Solvable potentials from below for a Coulomb-plus-quadratic potential in three dimensions

(a) A particle in three dimensions has H = −∇² + V with V = 9r² − 1/r (ħ²/2m = 1). E₀ < E₁ < … are its levels with angular momentum ℓ = 2. Bound the first levels from below, each by its own solvable potential, and enclose the spacing E₁ − E₀.
(b) As in (a), with V = 9r² − 6/r.

Bounds are rounded outwards (lower ones down, upper ones up). Percentages and bounds on E₁ − E₀ come from the rounded numbers as printed.

(a) Writing ψ = r²Yf(r), with Y a spherical harmonic, makes f a radial function in 7 dimensions, with ∇²f = f″ + 6f′/r and weight r⁶.

By the min–max principle, V ≥ V₀ + C everywhere puts each level at least C above the matching level of V₀. The best V₀ can differ for each n.

Level n = 0. The isotonic potential V₀ = 9r² − 59/(144r²) has levels eₙ = 3(4n + 41/6). Since
  r²(V − V₀ + 36/59) = 36r²/59 − r + 59/144 = (36/59)(r − 59/72)² ≥ 0
min–max gives E₀ ≥ 41/2 − 36/59 = 2347/118.

Level n = 1. With the same comparison to V₀ = 9r² − 59/(144r²), min–max gives E₁ ≥ 65/2 − 36/59 = 3763/118.

Level n = 2. With the same comparison to V₀ = 9r² − 59/(144r²), min–max gives E₂ ≥ 89/2 − 36/59 = 5179/118.

Upper bounds. The eigenvalues of H on any two-dimensional subspace, its Ritz values, lie above E₀ and E₁ in turn. Take φ = r⁴ e^(−7r) and the orthogonal χ = (r − 15/14)φ. Matrix elements are taken as (g, Hh) = ∫(g′h′ + Vgh). Averaging over the normalized φ², ⟨rⁿ⁺¹⟩/⟨rⁿ⟩ = (n + 15)/14, so ⟨1/r²⟩ = 14/13, ⟨1/r⟩ = 1, ⟨r⟩ = 15/14, ⟨r²⟩ = 60/49, ⟨r³⟩ = 510/343 and ⟨r⁴⟩ = 4590/2401. Then
  (φ, Hφ) = ⟨9r² + 49 − 57/r + 16/r²⟩ = 540/49 + 49 − 57 + 224/13 = 12900/637
  (φ, Hχ) = ⟨9r³ − 135r²/14 + 49r − 233/2 + 1135/(14r) − 120/(7r²)⟩ = 4590/343 − 4050/343 + 105/2 − 233/2 + 1135/14 − 240/13 = 1643/8918
  (χ, Hχ) = ⟨9r⁴ − 135r³/7 + 11629r²/196 − 176r + 6115/28 − 21225/(196r) + 900/(49r²)⟩ = 41310/2401 − 68850/2401 + 174435/2401 − 1320/7 + 6115/28 − 21225/196 + 1800/91 = 11110/4459
  ‖χ‖² = ⟨r² − 15r/7 + 225/196⟩ = 60/49 − 225/98 + 225/196 = 15/196
The Ritz values solve (E − 12900/637)(E − 8888/273) = 2699449/6086535, so E₀ ≤ 50458/1911 − √((11758/1911)² + 2699449/6086535) < 20.216 and E₁ ≤ 50458/1911 + √((11758/1911)² + 2699449/6086535) < 32.593.

So 19.889 ≤ E₀ ≤ 20.216 and 31.889 ≤ E₁ ≤ 32.593, which gives 11.673 ≤ E₁ − E₀ ≤ 12.704. Numerically (not certified) the levels are 19.9499, 32.0269 and 44.0842, so the lower bounds 19.889, 31.889 and 43.889 miss by 0.50%, 1.1% and 1.6% of the first spacing.

(b) Level n = 0. The isotonic potential V₀ = 9r² − 9/(4r²) has levels eₙ = 3(4n + 6). Since
  r²(V − V₀ + 4) = 4r² − 6r + 9/4 = 4(r − 3/4)² ≥ 0
min–max gives E₀ ≥ 18 − 4 = 14.

Level n = 1. With the same comparison to V₀ = 9r² − 9/(4r²), min–max gives E₁ ≥ 30 − 4 = 26.

Level n = 2. With the same comparison to V₀ = 9r² − 9/(4r²), min–max gives E₂ ≥ 42 − 4 = 38.

Upper bounds. Take φ = r^(5/2) e^(−6r) and the orthogonal χ = (r − 1)φ. Averaging over the normalized φ², ⟨rⁿ⁺¹⟩/⟨rⁿ⟩ = (n + 12)/12, so ⟨1/r²⟩ = 72/55, ⟨1/r⟩ = 12/11, ⟨r⟩ = 1, ⟨r²⟩ = 13/12, ⟨r³⟩ = 91/72 and ⟨r⁴⟩ = 455/288. Then
  (φ, Hφ) = ⟨9r² + 36 − 36/r + 25/(4r²)⟩ = 39/4 + 36 − 432/11 + 90/11 = 645/44
  (φ, Hχ) = ⟨9r³ − 9r² + 36r − 78 + 179/(4r) − 25/(4r²)⟩ = 91/8 − 39/4 + 36 − 78 + 537/11 − 90/11 = 23/88
  (χ, Hχ) = ⟨9r⁴ − 18r³ + 45r² − 120r + 529/4 − 107/(2r) + 25/(4r²)⟩ = 455/32 − 91/4 + 195/4 − 120 + 529/4 − 642/11 + 90/11 = 805/352
  ‖χ‖² = ⟨r² − 2r + 1⟩ = 13/12 − 2 + 1 = 1/12
The Ritz values solve (E − 645/44)(E − 2415/88) = 1587/1936, so E₀ ≤ 3705/176 − √((1125/176)² + 1587/1936) < 14.60 and E₁ ≤ 3705/176 + √((1125/176)² + 1587/1936) < 27.51.

So 14.00 ≤ E₀ ≤ 14.60 and 26.00 ≤ E₁ ≤ 27.51, which gives 11.40 ≤ E₁ − E₀ ≤ 13.51. Numerically (not certified) the levels are 14.448, 27.000 and 39.390, so the lower bounds 14.00, 26.00 and 38.00 miss by 3.6%, 8.0% and 11% of the first spacing.